Testing the correlations of five spins 1/2

Let Cᵢⱼ = 4⟨Sᵢ·Sⱼ⟩, with ħ = 1. Does any state have these values?
  (a) C₁₂ = 0, C₁₃ = −0.4, C₁₄ = −0.8, C₁₅ = −0.3, C₂₃ = −0.6, C₂₄ = −0.1, C₂₅ = −1.1, C₃₄ = −1.4, C₃₅ = −0.4, C₄₅ = −1
  (b) C₁₂ = 0.2, C₁₃ = −2, C₁₄ = −0.6, C₁₅ = −0.9, C₂₃ = −0.7, C₂₄ = −2.4, C₂₅ = −0.8, C₃₄ = 0.2, C₃₅ = 0.6, C₄₅ = 0.3
  (c) C₁₂ = 0, C₁₃ = 0.1, C₁₄ = −0.7, C₁₅ = 0, C₂₃ = −2.3, C₂₄ = 0, C₂₅ = −0.3, C₃₄ = −0.1, C₃₅ = −0.6, C₄₅ = −2.1

(a) Each lies in a pair's range, [−3, 1]. The total spin S of a group fixes Σ Sᵢ·Sⱼ over its pairs at [S(S+1) − Σ s(s+1)]/2, and two groups with largest spins a ≥ b have a scalar product of at least −b(a + 1). So sums of C have floors, which the tables test on each group of sites.

For three sites, the sum over all pairs is at least 4·(3/4 − 3·(3/4))/2, at S = 1/2. The sum from each site in turn to the rest, such as C₁₂ + C₁₃, is at least 4·(−1/2)·2.
sites | all pairs ≥ −3 | each site with the rest ≥ −4
1 2 3 | −1 | −0.4, −0.6, −1
1 2 4 | −0.9 | −0.8, −0.1, −0.9
1 2 5 | −1.4 | −0.3, −1.1, −1.4
1 3 4 | −2.6 | −1.2, −1.8, −2.2
1 3 5 | −1.1 | −0.7, −0.8, −0.7
1 4 5 | −2.1 | −1.1, −1.8, −1.3
2 3 4 | −2.1 | −0.7, −2, −1.5
2 3 5 | −2.1 | −1.7, −1, −1.5
2 4 5 | −2.2 | −1.2, −1.1, −2.1
3 4 5 | −2.8 | −1.8, −2.4, −1.4

For four sites, the sum over all pairs is at least 4·(0 − 4·(3/4))/2, at S = 0. The sum from each site in turn to the rest, such as C₁₂ + C₁₃ + C₁₄, is at least 4·(−1/2)·(5/2). The three ways of splitting them into two pairs give sums such as C₁₃ + C₁₄ + C₂₃ + C₂₄, of at least 4·(−1)·2.
sites | all pairs ≥ −6 | each site with the rest ≥ −5 | two against two ≥ −8
1 2 3 4 | −3.3 | −1.2, −0.7, −2.4, −2.3 | −1.9, −2.8, −1.9
1 2 3 5 | −2.8 | −0.7, −1.7, −1.4, −1.8 | −2.4, −1.3, −1.9
1 2 4 5 | −3.3 | −1.1, −1.2, −1.9, −2.4 | −2.3, −1.4, −2.9
1 3 4 5 | −4.3 | −1.5, −2.2, −3.2, −1.7 | −2.9, −3.1, −2.6
2 3 4 5 | −4.6 | −1.8, −2.4, −2.5, −2.5 | −3, −4.1, −2.1

For five sites, the sum over all pairs is at least 4·(3/4 − 5·(3/4))/2, at S = 1/2. The sum from each site in turn to the rest, such as C₁₂ + C₁₃ + C₁₄ + C₁₅, is at least 4·(−1/2)·3.
sites | all pairs ≥ −6 | each site with the rest ≥ −6
1 2 3 4 5 | −6.1 | −1.5, −1.8, −2.8, −3.3, −2.8

So no state has them: C₁₂ + C₁₃ + C₁₄ + C₁₅ + C₂₃ + C₂₄ + C₂₅ + C₃₄ + C₃₅ + C₄₅ = −0.4 − 0.8 − 0.3 − 0.6 − 0.1 − 1.1 − 1.4 − 0.4 − 1 = −6.1 is 1.7% beyond its floor.

(b) Each lies in a pair's range, [−3, 1].

sites | all pairs ≥ −3 | each site with the rest ≥ −4
1 2 3 | −2.5 | −1.8, −0.5, −2.7
1 2 4 | −2.8 | −0.4, −2.2, −3
1 2 5 | −1.5 | −0.7, −0.6, −1.7
1 3 4 | −2.4 | −2.6, −1.8, −0.4
1 3 5 | −2.3 | −2.9, −1.4, −0.3
1 4 5 | −1.2 | −1.5, −0.3, −0.6
2 3 4 | −2.9 | −3.1, −0.5, −2.2
2 3 5 | −0.9 | −1.5, −0.1, −0.2
2 4 5 | −2.9 | −3.2, −2.1, −0.5
3 4 5 | 1.1 | 0.8, 0.5, 0.9

sites | all pairs ≥ −6 | each site with the rest ≥ −5 | two against two ≥ −8
1 2 3 4 | −5.3 | −2.4, −2.9, −2.5, −2.8 | −5.7, −0.9, −4
1 2 3 5 | −3.6 | −2.7, −1.3, −2.1, −1.1 | −4.4, −0.8, −2
1 2 4 5 | −4.2 | −1.3, −3, −2.7, −1.4 | −4.7, −2.8, −0.9
1 3 4 5 | −2.4 | −3.5, −1.2, −0.1, 0 | −0.7, −2.4, −1.7
2 3 4 5 | −2.8 | −3.9, 0.1, −1.9, 0.1 | −2.4, −1, −2.2

sites | all pairs ≥ −6 | each site with the rest ≥ −6
1 2 3 4 5 | −6.1 | −3.3, −3.7, −1.9, −2.5, −0.8

So no state has them: C₁₂ + C₁₃ + C₁₄ + C₁₅ + C₂₃ + C₂₄ + C₂₅ + C₃₄ + C₃₅ + C₄₅ = 0.2 − 2 − 0.6 − 0.9 − 0.7 − 2.4 − 0.8 + 0.2 + 0.6 + 0.3 = −6.1 is 1.7% beyond its floor.

(c) Each lies in a pair's range, [−3, 1].

sites | all pairs ≥ −3 | each site with the rest ≥ −4
1 2 3 | −2.2 | 0.1, −2.3, −2.2
1 2 4 | −0.7 | −0.7, 0, −0.7
1 2 5 | −0.3 | 0, −0.3, −0.3
1 3 4 | −0.7 | −0.6, 0, −0.8
1 3 5 | −0.5 | 0.1, −0.5, −0.6
1 4 5 | −2.8 | −0.7, −2.8, −2.1
2 3 4 | −2.4 | −2.3, −2.4, −0.1
2 3 5 | −3.2 | −2.6, −2.9, −0.9
2 4 5 | −2.4 | −0.3, −2.1, −2.4
3 4 5 | −2.8 | −0.7, −2.2, −2.7

So no state has them: C₂₃ + C₂₅ + C₃₅ = −2.3 − 0.3 − 0.6 = −3.2 is 6.7% beyond its floor.